Particular solutions in a convex quadrilateral

The vertices are A(0, 0), B(5, 0), C(7, 1) and D(1, 4), anticlockwise. Enclose the lowest eigenvalues of the continuum −∇² with hard walls.

Bounds are rounded outwards (lower ones down, upper ones up), and the relative error ε is rounded up.

In polar coordinates about a corner, with θ = 0 on the next side and continuous across the polygon, write [ν] = J_ν(1.24r) sin νθ. If ν is a multiple of 180°/angle, this vanishes on both adjacent sides. The sum u of the terms below solves −∇²u = 1.24²u exactly, and is fitted to be small on the walls. Every fit starts from an accurate finite-element estimate of the level.

corner | angle | terms | r, θ at (2.5, 1.5) | value there
A | 75.96° | 0.23[2.370] + 0.16[4.739] | 2.915, 31.0° | 0.11217
B | 153.43° | 0.44[1.173] − 0.76[2.346] + 1.09[3.519] − 0.11[4.693] − 0.76[5.866] | 2.915, 122.5° | 0.70857
C | 53.13° | −0.04[3.388] − 0.05[6.776] | 4.528, 20.2° | −0.01596
D | 77.47° | 0.4[2.323] − 0.25[4.647] | 2.915, 45.0° | 0.19467

side | u at its midpoint, corner by corner | proved bound on its size along the side
AB | −0.0028 + 0.0035 = 0.0007 | 0.024
BC | 0.0014 − 0.0068 = −0.0054 | 0.012
CD | 0.0111 − 0.0222 = −0.0111 | 0.012
DA | 0.012 − 0.005 = 0.007 | 0.033

On the disc of radius 1.5 about (2.5, 1.5), the angular mean of u is 0.999 J₀(1.24r), whose square integrates to 0.999²π×1.5²(J₀² + J₁²), with J₀ = 0.305 and J₁ = 0.582 at the rim. So ‖u‖ ≥ 1.74. Then ε = (wall maximum)√area/‖u‖ ≤ 0.033√16/1.74 ≤ 0.076, and Moler–Payne puts a level between 1.24²/(1 ± ε), in [1.42, 1.67]. It is λ₁, since finite elements prove λ₂ ≥ 2.78. Longer sums, with the wavenumber refitted, give:

terms | relative error ε | lower | upper | time
16 | 0.021 | 1.498 | 1.563 | 0.2 s
24 | 0.0015 | 1.5283 | 1.5330 | 0.2 s
32 | 0.00049 | 1.5299 | 1.5315 | 0.3 s
40 | 1.1×10⁻⁵ | 1.530657 | 1.530692 | 0.3 s
48 | 8.8×10⁻⁷ | 1.5306728 | 1.5306756 | 0.3 s

With one corner left out and all 32 terms placed at the others, ε is 0.0076 without B (ν = 1.173), 0.00046 without C (ν = 3.388), 0.00044 without A (ν = 2.370) and 0.00033 without D (ν = 2.323).

Higher levels are enclosed in the same way, and numbered by finite-element bounds on their neighbours.

level | the one before ≤ | the next ≥ | ε, 48 terms | enclosure
2 | 1.54 | 4.32 | 1.7×10⁻⁶ | 2.8050407 to 2.8050503
3 | 2.81 | 4.42 | 3.7×10⁻⁶ | 4.380488 to 4.380522
4 | 4.39 | 6.49 | 1.3×10⁻⁵ | 4.48022 to 4.48035